Relaxation rate of a birth–death process with stimulated and spontaneous emission

A count n = 0, 1, 2, … rises by one at rate b(n) = 0.1n(n − 1) + 2(n + 1) (pairwise autocatalysis + stimulated and spontaneous emission) and falls by one at rate d(n) = 0.5n(n + 3) (recombination with an excess partner). Bound the generator's gap Δ, with no cut-off on n.

Bounds are rounded outwards (lower ones down, upper ones up), and the constant B in Hardy's inequality is rounded up. Percentages come from the printed bounds.

For any observable f, the differences f(n+1) − f(n) decay under a tridiagonal matrix whose row n is −d(n), a(n) = b(n) + d(n+1), −b(n+1). Constants drop out, so its lowest level is Δ. A positive trial vector with successive ratios v(n) gives Chen's Barta-type bound Δ ≥ inf κ(n), κ = a(n) − d(n)/v(n−1) − b(n+1)v(n).
With v = 1, κ = 0.8n, and runs 0, 0.8, 1.6, 2.4, 3.2, 4, …. Its least value is at n = 0, and gives no bound.

From π(n+1)/π(n) = b(n)/d(n+1), the equilibrium π runs 0.246, 0.246, 0.197, 0.136, 0.083, 0.047, 0.024, 0.012, 0.0054, 0.0024, …, with median 2. Hardy's inequality gives Δ ≥ 1/(4B), where B is the largest product of a tail's probability and the resistance Σ1/(πb) between it and the median. From the unrounded π, the largest on each side are 0.246099 × 3.04755 for n ≤ 0 and 0.175294 × 1.67657 for n ≥ 4. So Δ ≥ 1/(4 × 0.75) ≥ 0.333.

To force κ ≥ x, take p(n) = b(n+1)v(n) from the pivots p(n) = a(n) − x − b(n)d(n)/p(n−1):
n | b | d | a | p at x = 1.57, rounded down | at 1.58, up
0 | 2 | 0 | 4 | 2.43 | 2.42
1 | 4 | 2 | 9 | 4.137 | 4.115
2 | 6.2 | 5 | 15.2 | 6.136 | 6.087
3 | 8.6 | 9 | 22.6 | 8.415 | 8.305
4 | 11.2 | 14 | 31.2 | 10.99 | 10.74
5 | 14 | 20 | 41 | 13.95 | 13.35
6 | 17 | 27 | 52 | 17.52 | 16.04
7 | 20.2 | 35 | 64.2 | 22.27 | 18.55
8 | 23.6 | 44 | 77.6 | 29.4 | 20.05
9 | 27.2 | 54 | 92.2 | – | 17.37
10 | 31 | 65 | 108 | – | −9.584
As p(8) ≥ b(9), continue with v = 1. Then κ(9 + j) − 1.57 ≥ 0.8j + 5.63 ≥ 0, so Δ ≥ 1.57. The pivot −9.584 shows that a finite block has a level at or below 1.58, so Δ ≤ 1.58.

The same two tests, with x optimized:
pivots kept | tail v | Δ ≥ | Δ ≤ | width over the best upper bound | seconds
2 | 1 | 0.508 | 2.73 | 141% | 0.03
5 | 1 | 1.41 | 1.77 | 23% | 0.03
7 | 1 | 1.549 | 1.626 | 4.9% | 0.03
9 | 1 | 1.5734 | 1.588 | 0.93% | 0.03
11 | 1 | 1.57700 | 1.5794 | 0.15% | 0.02
14 | 1 | 1.57752 | 1.57764 | 0.0076% | 0.03
16 | 1 | 1.57754 | 1.57756 | 0.0013% | 0.02

So 1.57754 ≤ Δ ≤ 1.57756, a width of 0.0013% of the upper bound. Hardy reaches 21% of that bound. The test function n has ⟨b⟩/Var n ≈ 6.345/3.227, about 1.25 times that bound (uncertified).